Order of two Bloch levels at k = (1, 0, 1/2) in a base-centred orthorhombic lattice with space group Cmmm

A particle in the infinite continuum has H = −∇² + V, with

V = C₁ + C₂
C₁ = cos z
C₂ = cos x cos y cos z

The coordinates are the phases bᵢ·r of the conventional cell's reciprocal basis, so ∇² = ∂x² + 1.5∂y² + 2∂z², with energies in units of ħ²b₁²/2m. Reciprocal vectors G = (h, j, l) have integer entries with h + j even, and |G|² = h² + 1.5j² + 2l².

At Bloch vector k = (1, 0, 1/2), sector A is even under (x, y, z) → (x, −y, z), and odd under (−x, y, z) and (x, y, −z). Sector B is even under (−x, y, z) and (−x, −y, z), and odd under (x, y, −z). Bound their lowest levels, E_A and E_B, and Δ = E_B − E_A.

Bounds are rounded outwards (lower ones down, upper ones up). Percentages, and bounds on Δ for this V, come from the printed numbers.

Term by term, V ≥ v = −(1×1 + 1×1) = −2.

Sector A has symmetrized waves of kinetic energy 1.5, 5.5, 6, …, of which six are needed.

function | kinetic energy t | mean square
f₁ = sin x sin(z/2) | 1.5 | 1/4
f₂ = sin x sin(3z/2) | 5.5 | 1/4
f₃ = sin 2x cos y sin(z/2) | 6 | 1/8
f₄ = sin 2x cos y sin(3z/2) | 10 | 1/8
f₅ = sin x sin(5z/2) | 13.5 | 1/4
f₆ = sin 2x cos y sin(5z/2) | 18 | 1/8

C₁f₁ = −(1/2) f₁ + (1/2) f₂
C₂f₁ = −(1/4) f₃ + (1/4) f₄
Vf₁ = −0.5 f₁ + 0.5 f₂ − 0.25 f₃ + 0.25 f₄
C₁f₂ = (1/2) f₁ + (1/2) f₅
C₂f₂ = (1/4) f₃ + (1/4) f₆
Vf₂ = 0.5 f₁ + 0.25 f₃ + 0.5 f₅ + 0.25 f₆

So f₁ has energy θ = 1.5 − 0.5 = 1, and squared couplings (after normalization) w₂ = 0.5² = 0.25, w₃ = 0.25²/2 = 0.03125 and w₄ = 0.25²/2 = 0.03125. Orthogonal to f₁ and f₂, H ≥ t + v ≥ 6 − 2 = 4. So E = 0.928 is a lower bound if the Schur complement of H − E on f₁ and f₂ is nonnegative. Each other function lowers that by at most the product of its couplings over t + v − E, which leaves 1/4 × [[a, b], [b, c]], with
a = 0.072 − 0.03125/3.072 − 0.03125/7.072 ≥ 0.0574
c = 4.572 − 0.03125/3.072 − 0.25/10.572 − 0.03125/15.072 ≥ 4.5361
|b| = |0.5 + 0.03125/3.072| ≤ 0.5102
As a > 0 and ac ≥ b², E_A ≥ 0.928. From above, f₁ + u f₂ has energy (1 + u + 5.5 u²)/(1 + u²), and u = −0.11 gives E_A ≤ 0.946.

Sector B starts at t = 1.5, 2, 5.5, …, of which eight are needed.

function | t | mean square
g₁ = cos x sin(z/2) | 1.5 | 1/4
g₂ = cos y sin(z/2) | 2 | 1/4
g₃ = cos x sin(3z/2) | 5.5 | 1/4
g₄ = cos 2x cos y sin(z/2) | 6 | 1/8
g₅ = cos y sin(3z/2) | 6 | 1/4
g₆ = cos x cos 2y sin(z/2) | 7.5 | 1/8
g₇ = cos 2x cos y sin(3z/2) | 10 | 1/8
g₈ = cos x cos 2y sin(3z/2) | 11.5 | 1/8

C₁g₁ = −(1/2) g₁ + (1/2) g₃
C₂g₁ = −(1/4) g₂ − (1/4) g₄ + (1/4) g₅ + (1/4) g₇
Vg₁ = −0.5 g₁ − 0.25 g₂ + 0.5 g₃ − 0.25 g₄ + 0.25 g₅ + 0.25 g₇
C₁g₂ = −(1/2) g₂ + (1/2) g₅
C₂g₂ = −(1/4) g₁ + (1/4) g₃ − (1/4) g₆ + (1/4) g₈
Vg₂ = −0.25 g₁ − 0.5 g₂ + 0.25 g₃ + 0.5 g₅ − 0.25 g₆ + 0.25 g₈

Here θ = 1.5 − 0.5 = 1, and w₂ = 0.25² = 0.0625, w₃ = 0.5² = 0.25, w₄ = 0.25²/2 = 0.03125, w₅ = 0.25² = 0.0625 and w₇ = 0.25²/2 = 0.03125. Keeping g₁ and g₂, with E = 0.71 below 5.5 − 2:
a = 0.29 − 0.25/2.79 − 0.09375/3.29 − 0.03125/7.29 ≥ 0.167
c = 0.79 − 0.0625/2.79 − 0.25/3.29 − 0.03125/4.79 − 0.03125/8.79 ≥ 0.681
|b| = |−0.25 − 0.125/2.79 − 0.125/3.29| ≤ 0.333
As a > 0 and ac ≥ b², E_B ≥ 0.71. From above, g₁ + u g₂ has energy (1 − 0.5 u + 1.5 u²)/(1 + u²), and u = 0.41 gives E_B ≤ 0.90.

So far −0.236 ≤ Δ ≤ −0.028, which already puts B lower. Now let P project on a sector's n functions of least kinetic energy, listed above or not. Ritz's upper bound ignores the rest. Schur's lower bound keeps the couplings to them, but lowers V to −2 among them. Aronszajn's lowers W = V + 2 ≥ 0 to WP(PWP)⁻¹PW, and also bounds the second level, which Temple's inequality needs.

sector | n | Ritz (upper) | Schur | Aronszajn | Temple | (upper − best lower)/splitting | time
A | 1 | 1.00 | 0.88 | 0.89 | 0.88 | 73% | 3 ms
A | 3 | 0.9368 | 0.9308 | 0.9310 | 0.9269 | 3.8% | 4 ms
A | 7 | 0.93244 | 0.93202 | 0.93203 | 0.93137 | 0.27% | 3 ms
A | 16 | 0.93208741 | 0.93208658 | 0.93208659 | 0.93208291 | 0.00054% | 4 ms
B | 1 | 1.00 | −0.07 | −0.03 | no bound | 682% | 4 ms
B | 3 | 0.830 | 0.756 | 0.763 | 0.478 | 44% | 4 ms
B | 7 | 0.7864 | 0.7798 | 0.7802 | 0.7194 | 4.1% | 4 ms
B | 18 | 0.781095 | 0.781061 | 0.781062 | 0.780359 | 0.022% | 4 ms
B | 40 | 0.78106482 | 0.78106480 | 0.78106480 | 0.78106450 | 1.3×10⁻⁵% | 6 ms

Hence −0.15102261 ≤ Δ ≤ −0.15102177, and B is lower. Among all the levels at this k (uncertified), E_A is band 2 and E_B is band 1.

First-order perturbation theory gives Δ = 0, missing the splitting. Second order gives 1 − 0.25/4 − 0.03125/4.5 − 0.03125/8.5 ≈ 0.9269 for A, which is provably too low, by about 3.4% of |Δ|. For B it gives 1 − 0.0625/0.5 − 0.25/4 − 0.09375/4.5 − 0.03125/8.5 ≈ 0.7880, which is provably too high, by about 4.6% of |Δ|.

By Hellmann–Feynman, ⟨C⟩ is a level's slope in that term's amplitude. The means in the converged states are uncertified, and the last column is proved.

term | mean in f₁ | in state A | in g₁ | in state B | Δ without the term
C₁ | −1/2 | −0.61 | −1/2 | −0.63 | [−0.118, −0.117]
C₂ | 0 | −0.03 | 0 | −0.28 | [−0.000001, 0.000001]